Partition function of an Ising antiferromagnet on a preferential-attachment graph

Spins σ = ±1 on sites a to j have H = −ΣJσσ′ over 16 bonds.
J = −1: ac, ad, ae, ah, ai, aj, bc, bd, bf, bg, bj, ce, cg, ef, gh, hi
Bound ln Z at kT = 1.

Bounds are rounded outwards (lower ones down, upper ones up), and the gaps between them come from the printed numbers.

As a trial state, keep only the tree ac, ai, aj, bd, bf, bj, cg, ef, gh. Correlations multiply along it, with t = tanh(1) = 0.7616, so the other bonds' J⟨σσ⟩ are: ad via jb, t³; ae via jbf, −t⁴; ah via cg, t³; bc via ja, t³; bg via jac, −t⁴; ce via ajbf, t⁵; hi via gca, −t⁴. Gibbs–Bogoliubov adds (3t³ − 3t⁴ + t⁵)/T to 10 ln 2 + 9 ln cosh(1), so ln Z ≥ 11.407. Retuning the tree's correlations gives 11.954, with cg moving most, to −0.32.

If a random tree contains each bond with probability ρ, then H is the mean of tree models with couplings J/ρ, and convexity bounds ln Z from above. With the two trees
ac, ad, ae, ai, aj, bj, cg, ef, gh
ad, ah, bc, bd, bf, bg, bj, ce, hi
equally likely, ln Z ≤ 10 ln 2 + 7 ln cosh(2) + 2 ln cosh(1) ≤ 17.075. Over all 1,868 spanning trees, ρ is the effective resistance: it runs from 196/467 on ac to 305/467 on bf. The unrounded values give 16.974.

Any n sites can hold Σρ ≤ n − 1, and within that limit the best ρ evens out |J|/ρ. The densest part is the whole graph, with Σ|J| = 16 for nine tree bonds. So ln Z ≤ 10 ln 2 + 9 ln cosh(16/9) ≤ 16.947, whatever the signs.

Splitting Z by the relative signs of some spins merges them into one, which feels the sum of their fields. Each line bounds one branch's ln Z with its own best ρ, after any constant ΣJσσ′/T among the merged spins.
a = e: field −2c − d − f − h − i − j; −1 + 9 ln 2 + ln cosh(2) + 7 ln cosh(13/7) ≤ 14.880
a = −e: field −d + f − h − i − j; 1 + 9 ln 2 + 8 ln cosh(13/8) ≤ 14.998
a = e = i: field −2c − d − f − 2h − j; −2 + 8 ln 2 + 7 ln cosh(2) ≤ 12.8202
a = e = −i: field −2c − d − f − j; 8 ln 2 + ln cosh(2) + 5 ln cosh(9/5) + ln cosh(1) ≤ 12.9731
a = −e = i: field −d + f − 2h − j; 8 ln 2 + ln cosh(2) + 6 ln cosh(5/3) ≤ 12.9217
a = −e = −i: field −d + f − j; 2 + 8 ln 2 + 6 ln cosh(3/2) + ln cosh(1) ≤ 13.1116
a = e = i = b: field −3c − 2d − 2f − g − 2h − 2j; −2 + 7 ln 2 + ln cosh(3) + 2 ln cosh(5/2) + 3 ln cosh(2) ≤ 12.7636
a = e = i = −b: field −c + g − 2h; −2 + 7 ln 2 + 3 ln cosh(2) ≤ 6.8271
a = e = −i = b: field −3c − 2d − 2f − g − 2j; 7 ln 2 + ln cosh(3) + 4 ln cosh(2) + ln cosh(1) ≤ 12.8952
a = e = −i = −b: field −c + g; 7 ln 2 + 2 ln cosh(3/2) + ln cosh(1) ≤ 6.9967
a = −e = i = b: field −c − 2d − g − 2h − 2j; 7 ln 2 + 5 ln cosh(2) ≤ 11.4771
a = −e = i = −b: field c + 2f + g − 2h; 7 ln 2 + 4 ln cosh(2) ≤ 10.1521
a = −e = −i = b: field −c − 2d − g − 2j; 2 + 7 ln 2 + 2 ln cosh(2) + 2 ln cosh(3/2) + ln cosh(1) ≤ 11.6467
a = −e = −i = −b: field c + 2f + g; 2 + 7 ln 2 + ln cosh(2) + 2 ln cosh(3/2) + ln cosh(1) ≤ 10.3217
The table sums Z over these branches and those of further splits, giving each its own retuned tree for the lower bound. The spins are picked greedily for the upper bound, in an untimed search. Gaps are relative to ln Z − 10 ln 2, which by enumeration is 5.456.
spins merged | ln Z ≥ | ln Z ≤ | gap | time
ae | 12.011 | 15.634 | 66% | 0.1 s
aei | 12.255 | 14.349 | 38% | 0.1 s
aeib | 12.332 | 13.832 | 27% | 0.2 s
aeibg | 12.386 | 12.387 | 0.018% | 0.04 s

Of three rings of 3 bonds, all are frustrated; of five rings of 4 bonds, none is frustrated. Enumeration gives the levels −10 (×6), −8 (×22), −6 (×82), −4 (×136), … and ln Z = 12.387. Bethe's choice ρ = 1 gives 13.872, which the bounds already show to be too high. At other temperatures, without branching, ln Z is bounded as follows.
T | tree ≥ | exact | reweighted ≤
4 | 7.21 | 7.39 | 7.80
2 | 8.15 | 8.61 | 10.10
1/2 | 21.46 | 21.86 | 32.71
1/4 | 41.38 | 41.79 | 64.70